Freezing one spin at a time: a lower bound for phenazine in the Hubbard model

The molecule is C₁₂H₈N₂, with the SMILES c1ccc2nc3ccccc3nc2c1. Its 14 heavy atoms, numbered in that order, have one π orbital each, and the 16 bonds are 1–2–…–14, 1–14, 4–13 and 6–11. The Hamiltonian is H = −t Σ hᵢⱼ + Σ εᵢnᵢ + U Σ nᵢ↑nᵢ↓, where hᵢⱼ = Σσ (c†ᵢσ cⱼσ + h.c.) hops along a bond. Here t = 1 and U = 3, so energies are in units of t. The site energy εᵢ is −0.5 on nitrogens 5 and 12, and 0 elsewhere.

We bound E₀, the lowest energy of this finite lattice model with 14 π electrons, from below using only 14×14 matrices.

Bounds are rounded outwards (lower ones down, upper ones up), unless marked “about”. Gaps and percentages come from the printed numbers.

The Hückel levels are −2.524, −2, −1.612, −1.474, −1 (twice), −0.585, 0.208, 1 (twice), 1.290, 1.362, 2 and 2.336, so 14 free electrons close a shell below a gap of 0.793. Minimizing the one-body part and the interaction separately gives about −20.39. From above, the best determinant found, which breaks spin symmetry with |n↑ − n↓| up to 0.62, gives −10.397 and a matrix-product state of bond dimension 200 gives E₀ ≤ −11.948, a correlation energy of 1.551.

Every multiplet has a state with seven electrons of each spin. Write H = H↑ + H↓, where H↑ has the up spins' one-body terms and half of the interaction. The down electrons don't move in H↑ (a Falicov–Kimball model), so its minimum is found by freezing them on seven atoms, raising those by 1.5, and filling the lowest seven levels. H↓ has the same minimum. There are 3,432 patterns, in 868 symmetry classes, and all were bounded in interval arithmetic in 0.08 s. These are the lowest eight and the highest two. A bond is cut if just one of its ends holds a frozen electron.

frozen on | equivalent patterns | bonds cut | moving electrons there | energy ≥
{1, 3, 5, 7, 9, 11, 13} | 2 | 16 | 1.68 | −6.4958
{1, 3, 4, 7, 9, 11, 13} | 4 | 13 | 1.77 | −6.3932
{1, 3, 4, 6, 8, 10, 13} | 4 | 13 | 1.77 | −6.3529
{1, 2, 4, 6, 8, 10, 13} | 4 | 13 | 1.76 | −6.3465
{1, 2, 4, 6, 8, 10, 12} | 4 | 14 | 1.84 | −6.2940
{1, 3, 4, 6, 8, 10, 12} | 4 | 14 | 1.83 | −6.2842
{1, 3, 5, 7, 10, 11, 13} | 4 | 14 | 1.85 | −6.2729
{1, 3, 5, 6, 8, 10, 13} | 4 | 14 | 1.83 | −6.2566
{5, 6, 7, 8, 10, 11, 12} | 4 | 4 | 2.89 | −5.3137
{5, 6, 7, 8, 9, 10, 12} | 4 | 5 | 2.91 | −5.2482

With {1, 3, 5, 7, 9, 11, 13} frozen, the filled levels are −1.892, −1.386, −1.067, −0.894, −0.500 (twice) and −0.257, and the next is 1.376. No pattern cuts more than its 16 bonds. Before rounding, the filled levels add up to the table's first energy, so E₀ ≥ 2×(−6.4958) = −12.9916. That closes 88% of the distance from −20.39 to the upper bound and leaves 67% of the correlation energy.

Nothing yet makes the frozen and the moving electrons share one density, as the two spins do at Sᶻ = 0 in any multiplet. Adding Σ wᵢ(nᵢ↑ − nᵢ↓) to H↑ and subtracting it from H↓ leaves H unchanged, and keeps the halves mirror images. A moving electron now pays wᵢ and a frozen one −wᵢ. The table gives mean densities per spin and atom for the pattern above, each rounded on its own, and tuned values of w, with w₁ = 0.

equivalent atoms | frozen | moving | trial state | w
1, 2, 8, 9 | 1/2 | 0.50 | 0.50 | 0
3, 7, 10, 14 | 1/2 | 0.50 | 0.50 | 0
4, 6, 11, 13 | 1/2 | 0.48 | 0.49 | 0.03
5, 12 | 1/2 | 0.55 | 0.53 | 0.37

lowest patterns now | bonds cut | filled levels' sum ≥ | Σw over the pattern | energy ≥
{1, 3, 5, 7, 9, 11, 13} | 16 | −6.0447 | 0.43 | −6.4747
{1, 3, 5, 7, 9, 11, 12} | 13 | −5.6930 | 0.77 | −6.4630
{1, 3, 5, 6, 8, 10, 12} | 13 | −5.6432 | 0.77 | −6.4132
{1, 3, 5, 7, 10, 12, 13} | 13 | −5.6066 | 0.77 | −6.3766
{1, 3, 5, 7, 11, 12, 13} | 12 | −5.5392 | 0.8 | −6.3392
{1, 3, 4, 5, 8, 10, 12} | 11 | −5.5504 | 0.77 | −6.3204

So E₀ ≥ 2×(−6.4747) = −12.9494, and the gap shrinks by 4%, to 65% of the correlation energy. For other U and electron numbers N the same steps give:

U | N | a lowest pattern at w = 0 | bonds cut | E₀ ≥ | with tuned w | E₀ ≤ (determinant)
−4 | 14 | {1, 3, 5, 7, 9, 11, 13} | 16 | −39.485 | −39.456 | −36.432
0.5 | 14 | {1, 3, 4, 6, 9, 11, 13} | 12 | −18.771 | −18.738 | −18.633
2 | 14 | {1, 3, 5, 7, 9, 11, 13} | 16 | −14.884 | −14.845 | −13.369
4 | 14 | {1, 3, 5, 7, 9, 11, 13} | 16 | −11.485 | −11.450 | −8.419
8 | 14 | {1, 3, 5, 7, 9, 11, 13} | 16 | −7.768 | −7.755 | −4.920
16 | 14 | {1, 2, 4, 6, 8, 10, 13} | 13 | −5.102 | −4.795 | −2.989
3 | 12 | {1, 3, 7, 8, 10, 11} | 9 | −14.160 | −13.971 | −11.574
3 | 16 | {1, 3, 4, 6, 8, 10, 11, 13} | 12 | −9.134 | −8.310 | −6.144